Onsager's bound with moving nuclei: one of charge 6 and mass 1, with two of charge −1

In the 3D continuum and in atomic units, one particle of mass 1 and charge 6 and two of mass 1 and charge −1 interact by Coulomb forces alone. No exchange symmetry is imposed. Bound E, the bottom of the spectrum at zero total momentum.

Final and intermediate bounds are rounded outwards (lower ones down, upper ones up), with their coefficients rounded in the safe direction. Gaps come from the printed bounds.

1. Equal shares. Drop the repulsions, and let each particle split its kinetic energy equally among its attractive pairs. Each of the 2 pairs is a hydrogen atom, ak² − 6/r ≥ −36/(4a), where k is conjugate to r and a = 1/4 + 1/2 = 3/4. So E ≥ −72/(4·(3/4)) = −24.

2. Tuned shares. Write the momenta as Q for the positive particle and −Q/2 + vⱼ for the negative ones, where Σ vⱼ = 0. Let S′ = Σ vⱼ². The commutators of rᵢⱼ with −vⱼ and Q are 1/2 and 1 times the canonical one. The kinetic energy is S′/2 + 3Q²/4. Since (1/2)·0.732 + 0.634 = 1, k = −0.732vⱼ + 0.634Q is conjugate to rᵢⱼ, and Σ k² ≤ 0.53583S′ + 0.80392Q². With a = 0.932, aΣ k² is at most the kinetic energy, term by term, so E ≥ −72/(4·0.932) = −4500/233 ≥ −19.32.

3. Onsager's argument. Split 1/r = w + s with s = δ/(e^(δr) − 1). At wavenumber cδ, w's Fourier transform is proportional to 1/c² − Σ 2n/(n² + c²)², which is positive (Mathieu). So Σ qᵢqⱼw ≥ 0 with i = j included, and w(0) = δ/2. The w terms of all pairs are at least −(36 + 2)δ/4. Of the s terms keep only the attractions, with the last step's a and Hulthén's ak² − 6s ≥ −(6 − aδ)²/(4a):
E ≥ −2(6 − 0.932δ)²/(4·0.932) − 19δ/2 ≥ −19.32 − 7δ/2 − 0.466δ². No δ > 0 gains anything.

4. A trial state. Form an atom. In a product of e^(−ζr) about a nucleus, the recoil's cross terms vanish, and the reduced mass is 1/2. Each pair repels by 5ζ/8.
With two particles attached, the energy 2ζ² − 12ζ + 5ζ/8 is −8281/512 at ζ = 91/32.
So E ≤ −8281/512 ≤ −16.17.

Result: −19.32 ≤ E ≤ −16.17. Relative to the trial state's total binding, 16.17, the gaps are 48.4% (equal shares) and 19.5% (tuned shares).

Second case. One particle of mass 2 and charge 6 and two of mass 1 and charge −1 interact by Coulomb forces alone.

1. Equal shares. Each of the 2 pairs is a hydrogen atom, ak² − 6/r ≥ −36/(4a), where k is conjugate to r and a = 1/8 + 1/2 = 5/8. So E ≥ −72/(4·(5/8)) = −28.8.

2. Tuned shares. The kinetic energy is S′/2 + Q²/2. Since (1/2)·0.828 + 0.586 = 1, k = −0.828vⱼ + 0.586Q is conjugate to rᵢⱼ, and Σ k² ≤ 0.68559S′ + 0.68680Q². With a = 0.728, aΣ k² is at most the kinetic energy, term by term, so E ≥ −72/(4·0.728) = −2250/91 ≥ −24.73.

3. Onsager's argument. The w terms of all pairs are at least −(36 + 2)δ/4.
E ≥ −2(6 − 0.728δ)²/(4·0.728) − 19δ/2 ≥ −24.73 − 7δ/2 − 0.364δ². No δ > 0 gains anything.

4. A trial state. Form an atom. In a product of e^(−ζr) about a nucleus, the recoil's cross terms vanish, and the reduced mass is 2/3. Each pair repels by 5ζ/8.
With two particles attached, the energy 3ζ²/2 − 12ζ + 5ζ/8 is −8281/384 at ζ = 91/24.
So E ≤ −8281/384 ≤ −21.56.

Result: −24.73 ≤ E ≤ −21.56. Relative to the trial state's total binding, 21.56, the gaps are 33.6% (equal shares) and 14.7% (tuned shares).

Third case. One particle of mass 4 and charge 6 and two of mass 1 and charge −1 interact by Coulomb forces alone.

1. Equal shares. Each of the 2 pairs is a hydrogen atom, ak² − 6/r ≥ −36/(4a), where k is conjugate to r and a = 1/16 + 1/2 = 9/16. So E ≥ −72/(4·(9/16)) = −32.

2. Tuned shares. The kinetic energy is S′/2 + 3Q²/8. Since (1/2)·0.899 + 0.5505 = 1, k = −0.899vⱼ + 0.5505Q is conjugate to rᵢⱼ, and Σ k² ≤ 0.80821S′ + 0.60611Q². With a = 0.618, aΣ k² is at most the kinetic energy, term by term, so E ≥ −72/(4·0.618) = −3000/103 ≥ −29.13.

3. Onsager's argument. The w terms of all pairs are at least −(36 + 2)δ/4.
E ≥ −2(6 − 0.618δ)²/(4·0.618) − 19δ/2 ≥ −29.13 − 7δ/2 − 0.309δ². No δ > 0 gains anything.

4. A trial state. Form an atom. In a product of e^(−ζr) about a nucleus, the recoil's cross terms vanish, and the reduced mass is 0.8. Each pair repels by 5ζ/8.
With two particles attached, the energy 5ζ²/4 − 12ζ + 5ζ/8 is −25.878125 at ζ = 4.55.
So E ≤ −25.878125 ≤ −25.87.

Result: −29.13 ≤ E ≤ −25.87. Relative to the trial state's total binding, 25.87, the gaps are 23.7% (equal shares) and 12.6% (tuned shares).

Fourth case. One particle of mass 10 and charge 6 and two of mass 1 and charge −1 interact by Coulomb forces alone.

1. Equal shares. Each of the 2 pairs is a hydrogen atom, ak² − 6/r ≥ −36/(4a), where k is conjugate to r and a = 1/40 + 1/2 = 0.525. So E ≥ −72/(4·0.525) = −240/7 ≥ −34.29.

2. Tuned shares. The kinetic energy is S′/2 + 0.3Q². Since (1/2)·0.954 + 0.523 = 1, k = −0.954vⱼ + 0.523Q is conjugate to rᵢⱼ, and Σ k² ≤ 0.91012S′ + 0.54706Q². With a = 0.548, aΣ k² is at most the kinetic energy, term by term, so E ≥ −72/(4·0.548) = −4500/137 ≥ −32.85.

3. Onsager's argument. The w terms of all pairs are at least −(36 + 2)δ/4.
E ≥ −2(6 − 0.548δ)²/(4·0.548) − 19δ/2 ≥ −32.85 − 7δ/2 − 0.274δ². No δ > 0 gains anything.

4. A trial state. Form an atom. In a product of e^(−ζr) about a nucleus, the recoil's cross terms vanish, and the reduced mass is 10/11. Each pair repels by 5ζ/8.
With two particles attached, the energy 1.1ζ² − 12ζ + 5ζ/8 is −41405/1408 at ζ = 455/88.
So E ≤ −41405/1408 ≤ −29.40.

Result: −32.85 ≤ E ≤ −29.40. Relative to the trial state's total binding, 29.40, the gaps are 16.6% (equal shares) and 11.7% (tuned shares).